Coupled CH₃ tops in isopropylphosphine

In isopropylphosphine (SMILES CC(C)P), with the dihedral H–C–P–(lone pair) near 60°, top 1 is a CH₃ on C and top 2 a CH₃ on C. Let φᵢ be top i's angle from the potential's minimum, right-handed about the bond that points out to it. With pᵢ = −i∂/∂φᵢ, yᵢ = 1 − cos 3φᵢ and sᵢ = sin 3φᵢ, the model on the torus is, in cm⁻¹,

H = 5.44p₁² + 5.45p₂² − 0.07p₁p₂ + 608y₁ + 674y₂ + 54y₁y₂ − 75s₁s₂.

The potential was fitted to MP2/def2-TZVP energies of relaxed structures (rms error 8 cm⁻¹), and the kinetic terms come from the moments of inertia; the rounded numbers define H. Each pᵢ is conserved modulo 3. Let E(σ₁,σ₂) be the lowest level with pᵢ ≡ σᵢ, and bound E(0,0), E(1,0), E(0,1), E(1,1) and E(1,−1) well enough to order them. All claims are about this model, not about experiment.

Bounds, including derived ones and the separated tops' levels, are rounded outwards (lower ones down, upper ones up), unless marked ≈. The percentage comes from the printed numbers.

First separate the tops, using −0.07p₁p₂ ≥ −0.035(p₁² + p₂²), 54y₁y₂ ≥ 0 and −75s₁s₂ ≥ −37.5(s₁² + s₂²). Then H ≥ h₁ + h₂, with h₁ = 5.405p₁² + 608y₁ − 37.5s₁² and h₂ = 5.415p₂² + 674y₂ − 37.5s₂². Plane waves with a bounded tail give their two lowest levels from below: h₁ has 111.919 and 331.412 for σ = 0, and 111.919 and 331.411 for σ = ±1; h₂ has 118.752 and 351.705 for σ = 0, and 118.752 and 351.705 for σ = ±1. The sum of the two tops' lowest levels bounds a sector's lowest level. The smaller sum with one top excited, β, bounds its next level.

sector | separable bound | β
(0,0) | 230.671 | 450.164
(1,0) | 230.671 | 450.163
(0,1) | 230.671 | 450.164
(1,1) | 230.671 | 450.163
(1,−1) | 230.671 | 450.163

Against the upper bound E(0,0) ≤ 244.505390 found below, this is 13.8 too low (5.6% of E(0,0), in 400 ms), whereas the product state closest to the last Ritz vector below gives E(0,0) ≤ 244.80, 0.29 higher. Switching on one coupling at a time (uncertified), −0.07p₁p₂ moves the level by −0.0012 and leaves a slack of 0.77; 54y₁y₂ moves the level by 0.51 and leaves a slack of 0.52; −75s₁s₂ moves the level by −0.33 and leaves a slack of 13.

In waves with pᵢ = σᵢ + 3kᵢ, the diagonal is the kinetic energy plus 1336, and the elements for a step in (p₁, p₂) are −331 for ±(3, 0), −364 for ±(0, 3), 32.25 for ±(3, 3) and −5.25 for ±(3, −3). Keep |kᵢ| ≤ M. The Ritz vector's mean and variance, evaluated exactly, go into Temple's inequality with β. In the table it first beats the separable bound at M = 3, where it is 247.33 − 3208.2/(450.164 − 247.33) ≈ 231.5 for E(0,0). Differences between sectors are taken before the levels' bounds are rounded.

M | E(0,0) | E(1,0) − E(0,0) | E(0,1) − E(0,0) | E(1,1) − E(1,−1) | time
1 | [−4105, 428] | [−5620, 4537] | [−5650, 4537] | [−7424, 7476] | 10 ms
2 | [148, 274] | [−129, 128] | [−129, 128] | [−137, 137] | 20 ms
3 | [231, 248] | [−18, 17] | [−18, 17] | [−20, 20] | 30 ms
4 | [243.4, 244.7] | [−1.4, 1.2] | [−1.5, 1.3] | [−1.7, 1.7] | 50 ms
5 | [244.464, 244.510] | [−0.06, 0.05] | [−0.07, 0.05] | [−0.08, 0.08] | 70 ms
6 | [244.50449, 244.50546] | [−0.0013, 0.0010] | [−0.0016, 0.0011] | [−0.0020, 0.0020] | 100 ms
7 | [244.505377, 244.505390] | [−1.2×10⁻⁵, 1.8×10⁻⁵] | [−2.2×10⁻⁵, 1.6×10⁻⁵] | [−3.0×10⁻⁵, 3.0×10⁻⁵] | 100 ms
8 | [244.505389, 244.505390] | [5.01×10⁻⁶, 5.27×10⁻⁶] | [1.76×10⁻⁶, 2.10×10⁻⁶] | [−2.8×10⁻⁷, 2.8×10⁻⁷] | 200 ms
9 | [244.505389, 244.505390] | [5.1613×10⁻⁶, 5.1628×10⁻⁶] | [1.9851×10⁻⁶, 1.9872×10⁻⁶] | [−1.8×10⁻⁹, 1.8×10⁻⁹] | 300 ms
10 | [244.505389, 244.505390] | [5.1621×10⁻⁶, 5.1622×10⁻⁶] | [1.9865×10⁻⁶, 1.9866×10⁻⁶] | [−8×10⁻¹², 8×10⁻¹²] | 400 ms
11 | [244.505389, 244.505390] | [5.1621×10⁻⁶, 5.1622×10⁻⁶] | [1.9865×10⁻⁶, 1.9866×10⁻⁶] | [−5.2×10⁻¹⁴, −0.8×10⁻¹⁴] | 500 ms
12 | [244.505389, 244.505390] | [5.1621×10⁻⁶, 5.1622×10⁻⁶] | [1.9865×10⁻⁶, 1.9866×10⁻⁶] | [−2.9961×10⁻¹⁴, −2.9869×10⁻¹⁴] | 700 ms
13 | [244.505389, 244.505390] | [5.1621×10⁻⁶, 5.1622×10⁻⁶] | [1.9865×10⁻⁶, 1.9866×10⁻⁶] | [−2.9916×10⁻¹⁴, −2.9915×10⁻¹⁴] | 800 ms

The sign of E(1,0) − E(0,0) is fixed at M = 8, the sign of E(0,1) − E(0,0) is fixed at M = 8 and the sign of E(1,1) − E(1,−1) is fixed at M = 11. The last row's bounds also put E(1,0) − E(0,1) in [3.1755×10⁻⁶, 3.1756×10⁻⁶] and E(1,1) − E(1,0) in [1.9865×10⁻⁶, 1.9866×10⁻⁶], so the order in isopropylphosphine is E(0,0) < E(0,1) < E(1,0) < E(1,1) < E(1,−1). The splitting E(1,0) − E(0,0) is 154.75 to 154.76 kHz. For independent tops the splittings would add; here the mean of E(1,±1) departs from that by an amount in [8.16×10⁻¹⁴, 8.17×10⁻¹⁴]. Alone, and uncertified, −0.07p₁p₂ would make E(1,1) − E(1,−1) equal to −2.0×10⁻¹⁴, and −75s₁s₂ to 1.3×10⁻¹⁵.

Gaps and ratios use the printed bounds unless stated. Intermediate decimals and uncertified values are each rounded from full precision. The conclusions use the row M = 13.